Casimir bounds for Fe₇ as a sulfide-bridged vertex-sharing double cubane

Sites 1, 2, 3, 7 are Fe²⁺ (s = 2); sites 4, 5, 6 are Fe³⁺ (s = 5/2). H = Σ J Sᵢ·Sⱼ over 12 bonds (model values, cm⁻¹):
J = 400 on 4–5, 4–6, 5–6
J = 150 on 1–4, 2–3, 2–4, 3–4, 5–7, 6–7
J = 100 on 4–7
J = 50 on 1–2, 1–3
Bound E₀, the lowest of its 135,000 energies, by splitting H into solvable pieces.

Bounds are rounded outwards (lower ones down, upper ones up). Gaps, the slack and its shares come from the printed numbers.

If H is a sum of pieces, E₀ is at least the sum of their lowest eigenvalues. S(A) sums the spins on the sites A, so S(A)² = Σ s(s+1) + 2Σ Sᵢ·Sⱼ. Two such spins of sizes a and b, coupled to c (written a ⊗ b → c), have S(A)·S(B) = [c(c+1) − a(a+1) − b(b+1)]/2. Images are under the 4 symmetries generated by (5 6) and (2 3).

Minimizing each bond, E₀ ≥ −2×50×2×(2 + 1) − 5×150×2×(5/2 + 1) − 150×2×(2 + 1) − 3×400×(5/2)×(5/2 + 1) − 100×2×(5/2 + 1) = −17950. That would need S₄·S(1,2,3,5,6,7) = −4×7 − 2×8.75 = −45.5, below its minimum −35.

A star is a site with some of its neighbours. A linear program shares the couplings among stars:
  50 S₄·S(1,2,3,5,6,7) ≥ −50×(5/2)×(13 + 1) = −1750
  50 S₄·S(2,3,5,6,7) ≥ −50×(5/2)×(11 + 1) = −1500
  50 S₄·S(1,2,5,6) ≥ −50×(5/2)×(9 + 1) = −1250; likewise S₄·S(1,3,5,6)
  150 S₅·S(4,6,7) ≥ −150×(5/2)×(7 + 1) = −3000; likewise S₆·S(4,5,7)
  50 S₂·S(1,3) ≥ −50×2×(4 + 1) = −500; likewise S₃·S(1,2)
  50 S₅·S(4,6) ≥ −50×(5/2)×(5 + 1) = −750; likewise S₆·S(4,5)
  50 S₂·S₃ ≥ −50×2×(2 + 1) = −300
Pairs in several pieces get their full J: 3×50 = 150 on 1–4, 2–3, 2–4; 150 + 5×50 = 400 on 4–5; 2×50 = 100 on 4–7; 2×150 + 2×50 = 400 on 5–6 (and pairs equivalent by symmetry). So E₀ ≥ −1750 − 1500 − 2×1250 − 2×3000 − 2×500 − 2×750 − 300 = −14550. No weights do better: ⟨Sᵢ·Sⱼ⟩ = −4 on 1–2, 1–3; −5 on 1–4, 2–4, 3–4, 4–7, 5–7, 6–7; −6 on 2–3; −7.5 on 4–5, 4–6, 5–6 obeys all such inequalities at this energy. But it makes S(4,5,6,7)² = 32.25 + 2×(−3×7.5 − 3×5) = −42.75, below its minimum 0.75.

Adding triangles and tetrahedra:
  25 S(1,2,3,4)² ≥ 25×(1/2)×(3/2) = 18.75
  75 S(4,5,6,7)² ≥ 75×(1/2)×(3/2) = 56.25
  50 S(2,3,4)² ≥ 50×(1/2)×(3/2) = 37.5
  125 S(4,5,6)² ≥ 125×(1/2)×(3/2) = 93.75
  100 S₁·S₄ ≥ −100×2×(5/2 + 1) = −700
  −50 S₄·S₇ ≥ −50×(5/2)×2 = −250
Pairs in several pieces get their full J: 100 + 50 = 150 on 1–4, 2–3, 2–4; 250 + 150 = 400 on 4–5, 5–6; 150 − 50 = 100 on 4–7. Subtract the squares' s(s+1) terms, 250×6 + 675×8.75 = 7406.25. So E₀ ≥ 18.75 + 56.25 + 37.5 + 93.75 − 700 − 250 − 7406.25 = −8150. Bicliques such as S(1,2)·S(3,4) gain nothing.

S(A)², S(B)² and S(A)·S(B) commute, so mixed pieces are solvable too, bonded or not:
  150 S₄·S(1,2,3,5,6) + 27.5 S(1,2,3,5,6)² is least at 5/2 ⊗ 6 → 7/2: 150×(−17.5) + 27.5×42 = −1470
  −5 S(2,3)·S(1,5,6) + 7 S(2,3)² + 0.5 S(1,5,6)² is least at 2 ⊗ 7 → 9: −5×14 + 7×6 + 0.5×56 = 0
  −28 S(2,3)·S(4,5,6) + 3.5 S(2,3)² + 36 S(4,5,6)² is least at 2 ⊗ 1/2 → 5/2: −28×1 + 3.5×6 + 36×0.75 = 20
  28 S₄·S(2,3,5,6) + 7 S(2,3,5,6)² is least at 5/2 ⊗ 5 → 5/2: 28×(−15) + 7×30 = −210
  −36 S(2,3)·S(5,6) + 30 S(2,3)² + 6 S(5,6)² is least at 3 ⊗ 5 → 8: −36×15 + 30×12 + 6×30 = 0
  150 S(4,7)·S(5,6) + 50 S(4,7)² + 104 S(5,6)² is least at 9/2 ⊗ 3 → 3/2: 150×(−16.5) + 50×24.75 + 104×12 = 10.5
  −56 S₁·S(5,6) + 19 S(5,6)² is least at 2 ⊗ 2 → 4: −56×4 + 19×6 = −110
Pairs in several pieces get their full J: 55 − 5 = 50 on 1–2; 55 + 1 − 56 = 0 on 1–5; 60 + 55 + 2×14 + 7 = 150 on 2–3; 150 + 28 − 28 = 150 on 2–4; 55 + 14 − 5 − 28 − 36 = 0 on 2–5; 2×150 + 72 + 28 = 400 on 4–5; 208 + 72 + 55 + 38 + 14 + 12 + 1 = 400 on 5–6. Subtract the squares' s(s+1) terms, 486×8.75 + 228×6 = 5620.5. So E₀ ≥ −1470 + 20 − 210 + 10.5 − 110 − 5620.5 = −7380.

Any state's mean energy bounds E₀ from above. A collinear state with 2, 4, 7 down frustrates 1–3, 2–4, 4–7, 5–6 and gives −2×2500 − 4×750 − 600 − 200 + 200 + 500 + 750 + 2500 = −4850. In a coupled state Sᵢ acts as gᵢS(A) (projection theorem), with g = 1 at first. Joining A to B adds the energy K times the product S(A)·S(B), where K = Σ J gᵢgⱼ over the bonds between them:
  Align S(4,7) to 9/2: g = 4/9 for s = 2 and 5/9 for s = 5/2, inner bonds 100×5 = 500.
  S₂ with S₃, 2 ⊗ 2 → 1: product (2 − 6 − 6)/2 = −5, K = 150, energy −750; g scales by 1/2 and 1/2.
  S₅ with S₆, 5/2 ⊗ 5/2 → 3: product (12 − 8.75 − 8.75)/2 = −2.75, K = 400, energy −1100; g scales by 1/2 and 1/2.
  S₁ with S(2,3), 2 ⊗ 1 → 3: product (12 − 6 − 2)/2 = 2, K = 2×50×(1/2) = 50, energy 100; g scales by (6 + 2)/12 = 2/3 and 1/3.
  S(4,7) with S(5,6), 9/2 ⊗ 3 → 3/2: product (3.75 − 24.75 − 12)/2 = −16.5, K = 2×400×(1/2)×(5/9) + 2×150×(4/9)×(1/2) = 2600/9, energy −14300/3; g scales by (24.75 − 16.5)/3.75 = 11/5 and −6/5.
  S(1,2,3) with S(4,5,6,7), 3 ⊗ 3/2 → 3/2: product (3.75 − 12 − 3.75)/2 = −6, K = 150×(2/3)×(11/9) + 2×150×(1/6)×(11/9) = 550/3, energy −1100.
So E₀ ≤ 500 − 750 − 2×1100 + 100 − 14300/3 = −21350/3, with S = 3/2.

method | certified E₀ | relative gap to −7194.4
12 bonds | ≥ −17950.0 | 149%
+ 81 stars | ≥ −14550.0 | 102%
+ 10 triangles and tetrahedra | ≥ −8150.0 | 13%
+ 6 bicliques | ≥ −8150.0 | 13%
7 pieces as above | ≥ −7380.0 | 2.6%
best mixed pieces found (0.1 s) | ≥ −7373.9 | 2.5%
SDP, ⟨O†O⟩ ≥ 0 for O linear in the spins (12 moments, <0.1 s) | ≥ −8111.9 | 13%
SDP, O quadratic (111 moments, <0.1 s) | ≥ −7209.1 | 0.20%
collinear | ≤ −4850.0 | 33%
coupled | ≤ −7116.6 | 1.1%
matrix-product state (18 multiplets kept, S = 3/2, 1 s) | ≤ −7194.4 | 0

Uncertified ⟨Sᵢ·Sⱼ⟩, averaged over images, in the matrix-product state (coupled state in brackets): 1.00 (1.00) on 1–2, −5.36 (−4.89) on 1–4, −5.00 (−5.00) on 2–3, −1.34 (−1.22) on 2–4, −4.59 (−4.58) on 4–5, 4.99 (5.00) on 4–7, −2.75 (−2.75) on 5–6, −3.55 (−3.67) on 5–7. The last split's slack, −7194.4 + 7380 = 185.6, divides among its pieces by how far their means in that state (from unrounded correlations) exceed their minima:
piece | mean | minimum | share with images
−28 S(2,3)·S(4,5,6) + 3.5 S(2,3)² + 36 S(4,5,6)² | 88 | 20 | 37%
150 S(4,7)·S(5,6) + 50 S(4,7)² + 104 S(5,6)² | 41 | 10.5 | 16%
−36 S(2,3)·S(5,6) + 30 S(2,3)² + 6 S(5,6)² | 29 | 0 | 16%
150 S₄·S(1,2,3,5,6) + 27.5 S(1,2,3,5,6)² | −1451 | −1470 | 10%
−56 S₁·S(5,6) + 19 S(5,6)² | −92 | −110 | 10%
28 S₄·S(2,3,5,6) + 7 S(2,3,5,6)² | −194 | −210 | 9%
−5 S(2,3)·S(1,5,6) + 7 S(2,3)² + 0.5 S(1,5,6)² | 4.4 | 0 | 2%